Weighted Anderson clusters for the spin-(5/2, ½, ½) Heisenberg triangular tube

Each cell n ∈ ℤ has spins aₙ, bₙ and cₙ of lengths 5/2, ½ and ½ (ħ = 1), and

H = Σₙ [aₙ·aₙ₊₁ + bₙ·bₙ₊₁ + cₙ·cₙ₊₁ + 2 (aₙ·bₙ + bₙ·cₙ + aₙ·cₙ)].

Bound the ground-state energy per cell, e, by sharing each coupling among its copies in a finite cluster, equally and then optimally.

Gaps come from the printed, rounded bounds.

If the translates of K add up to H, then e is at least K's lowest level. All bounds are verified and rounded outwards. On the consecutive sites b₁, c₁, a₂, b₂, c₂, a₃ (written b₁…a₃), equal shares give

K = a₂·a₃ + b₁·b₂ + c₁·c₂ + 2 (a₂·b₂ + a₂·c₂) + b₁·c₁ + b₂·c₂.

The lowest sectors of K begin at −14.701 for total spin 0 (6 multiplets), −15.1182 for 1 (14), −13.908 for 2 (16) and −11.614 for 3 (16). So e ≥ −15.119.

The lowest multiplet has ⟨b₁·c₁⟩ = −0.74 and ⟨b₂·c₂⟩ = 0.24. To first order, moving part of a positive coupling to a copy with a higher mean raises the level. Optimizing and rounding gives

K = a₂·a₃ + b₁·b₂ + c₁·c₂ + 2 a₂·b₂ − 2 b₁·c₁ + 4 b₂·c₂ + 2 a₂·c₂.

The lowest sectors of K begin at −14.7013 for total spin 0, −14.443 for 1, −13.908 for 2 and −11.614 for 3. So e ≥ −14.702.

Matrix-product states of bond dimension χ give e ≤ −12.585 (χ = 2), −12.970 (χ = 4), −13.074 (χ = 8), −13.117 (χ = 16), −13.130 (χ = 32) and −13.133 (χ = 48). For 7 of the 13 clusters tried, picked by their results, the table has the lower bound with equal shares, that level's total spin, and the bound with optimized shares. A gap is the distance to −13.133 as a fraction of |e| ≈ 13.133.

cluster | spins | states | equal shares | total spin | gap | optimized | gap | time
a₁…c₂ | 6 | 576 | −14.702 | 0 | 12% | −14.702 | 12% | 0.02 s
b₁…b₃ | 7 | 1152 | −15.297 | ½ | 16% | −14.569 | 11% | 0.09 s
c₁…c₃ | 7 | 1152 | −14.569 | ½ | 11% | −14.522 | 11% | 0.1 s
a₁…a₃ | 7 | 3456 | −13.627 | 5/2 | 3.8% | −13.588 | 3.5% | 0.2 s
c₁…a₄ | 8 | 6912 | −13.586 | 3 | 3.4% | −13.551 | 3.2% | 0.3 s
b₁…a₄ | 9 | 13824 | −14.017 | 5/2 | 6.7% | −13.510 | 2.9% | 0.5 s
b₁…b₄ | 10 | 27648 | −14.079 | 2 | 7.2% | −13.501 | 2.8% | 2 s

So −13.501 ≤ e ≤ −13.133. The lower bound comes from the row b₁…b₄, whose shares are listed below. On a₁…a₃ optimizing gains 0.039. With the rest kept equal, reweighting aₙ·aₙ₊₁ alone recovers 8% of the unrounded gain; aₙ·bₙ, bₙ·cₙ and aₙ·cₙ alone, 98% (separate gains need not add up).

On b₁…b₄, the rounded shares below, listed from left to right, prove e ≥ −13.501. At the optimum, some state of the lowest level gives all copies of a term one mean. The means are uncertified.

term | copies' means at equal shares | new shares | common mean at the optimum | trial state
aₙ·aₙ₊₁ | −6.95, −7.11 | 0.53, 0.47 | −6.953 | −6.638
bₙ·bₙ₊₁ | −0.01, −0.28, −0.27 | 0.45, 0.48, 0.07 | −0.272 | −0.263
cₙ·cₙ₊₁ | −0.06, −0.26 | 0.49, 0.51 | −0.267 | −0.263
aₙ·bₙ | −1.66, −1.50, −1.69 | 0.59, 1.25, 0.16 | −1.616 | −1.615
bₙ·cₙ | −0.74, 0.24, 0.24 | 0.18, −2.08, 3.9 | 0.244 | 0.245
aₙ·cₙ | −1.69, −1.62 | 0.72, 1.28 | −1.632 | −1.615

With coupling J on aₙ·bₙ, bₙ·cₙ and aₙ·cₙ, the cluster b₁…a₃ has these rounded best shares. The upper bounds use χ ≤ 16.

J | equal-share bound | shares of bₙ·cₙ | e ≥ | e ≤
0.5 | −10.743 | 0.25, 0.25 | −10.743 | −8.963
1 | −11.858 | 0.5, 0.5 | −11.858 | −10.243
3 | −18.786 | −2, 5 | −17.785 | −16.163
4 | −22.492 | −1, 5 | −20.945 | −19.287